The hyperfine ground state of a colour centre with 7 nuclei

A spin 3/2, S₁, has H = Σ A S₁·I (model values, MHz) with 1 × ¹⁴N (I = 1, A = 20), 3 × ¹³C (I = 1/2, A = 6), 2 × ¹³C (I = 1/2, A = 5) and 1 × ¹³C (I = 1/2, A = 4). Bound the lowest energy E₀.

Bounds are rounded outwards (lower ones down, upper ones up), term by term in the sums for δ. Errors come from the printed bounds.

E₀ is at least the sum of the minima of H's parts, and for spins a ≤ b a dot product lies between −a(b+1) and ab. Nucleus by nucleus, E₀ ≥ −20×1×(3/2 + 1) − 3×6×(1/2)×(3/2 + 1) − 2×5×(1/2)×(3/2 + 1) − 4×(1/2)×(3/2 + 1) = −90.

Call the groups' total spins S₂ to S₅. A star of bonds has no sign problem, so by Perron–Frobenius the ground state has each at its largest size, K = 1 for S₂, 3×1/2 = 3/2 for S₃, 2×1/2 = 1 for S₄ and 1/2 for S₅. Lieb–Mattis gives its total spin, S = |1 + 3/2 + 1 + 1/2 − 3/2| = 5/2. The collinear state gives E₀ ≤ −(3/2)×(20×1 + 6×3/2 + 5×1 + 4×1/2) = −54, and group by group E₀ ≥ −20×1×(3/2 + 1) − 6×(3/2)×(3/2 + 1) − 5×1×(3/2 + 1) − 4×(1/2)×(3/2 + 1) = −90.

Slice the couplings into nested layers, each with one coupling to a sum of spins S(…):
  14 S₁·S₂ ≥ −14×1×(3/2 + 1) = −35
  S₁·S(2,3) ≥ −1×(3/2)×(5/2 + 1) = −5.25
  S₁·S(2,3,4) ≥ −1×(3/2)×(7/2 + 1) = −6.75
  4 S₁·S(2,3,4,5) ≥ −4×(3/2)×(4 + 1) = −30
So E₀ ≥ −77.

Split S₁ into 3 spins 1/2, and minimize each alone. For spin 1/2 and A > 0 the ground state has every group up and the central spin down, mixed with single flip-flops. Its energy is −ΣAK/2 − δ, where the secular equation reads δ = Σ A²K/(2ΣAK + 2δ − A). Here 2ΣAK = 72 and A²K = 20²×1 = 400, 6²×3/2 = 54, 5²×1 = 25, 4²×1/2 = 8. The right side falls with δ, so upper and lower bounds alternate, starting from half the largest A:
  δ ≤ 10 gives δ ≥ 400/72 + 54/86 + 25/87 + 8/88 ≥ 5.555 + 0.627 + 0.287 + 0.09 = 6.559
  δ ≥ 6.559 gives δ ≤ 400/65.118 + 54/79.118 + 25/80.118 + 8/81.118 ≤ 6.143 + 0.683 + 0.313 + 0.099 = 7.238
  δ ≤ 7.238 gives δ ≥ 400/66.476 + 54/80.476 + 25/81.476 + 8/82.476 ≥ 6.0172 + 0.671 + 0.3068 + 0.0969 = 7.0919
  δ ≥ 7.0919 gives δ ≤ 400/66.1838 + 54/80.1838 + 25/81.1838 + 8/82.1838 ≤ 6.0438 + 0.6735 + 0.308 + 0.0974 = 7.1227
So E₀ ≥ −3×(72/4 + 7.1227) = −75.3681.

From above, couple spins of sizes a and b to c (a ⊗ b → c), step by step. In a coupled state Sᵢ acts as gᵢS(X) (projection theorem), with g = 1 at first. Joining X to Y adds the energy G times the product S(X)·S(Y), where G = Σ A gᵢgⱼ over the bonds between them:
  Align S(3,4,5) to 3: g = 1/6 for spin 1/2, 1/3 for spin 1 and 1/2 for spin 3/2.
  S₁ with S₂, 3/2 ⊗ 1 → 1/2: product (0.75 − 3.75 − 2)/2 = −2.5, G = 20, energy −50; g scales by (3.75 − 2.5)/0.75 = 5/3 and −2/3.
  S(1,2) with S(3,4,5), 1/2 ⊗ 3 → 5/2: product (8.75 − 0.75 − 12)/2 = −2, G = 6×(1/2)×(5/3) + 5×(1/3)×(5/3) + 4×(1/6)×(5/3) = 80/9, energy −160/9.
So E₀ ≤ −50 − 160/9 = −610/9, with S = 5/2.

Diagonalizing 28 states certifies −72.117 ≤ E₀ ≤ −72.116 MHz. Measured from the upper end, and relative to the 18.116 that it gains below the collinear state, the errors are 98.7% for nuclei, 98.7% for groups, 27% for layers, 18% for δ and 24% for the coupled state. At total Sᶻ = 5/2, ⟨Sᶻ⟩ ≈ −0.942 for S₁, 0.634 for S₂, 1.382 for S₃, 0.945 for S₄ and 0.482 for S₅, which add up to it apart from rounding.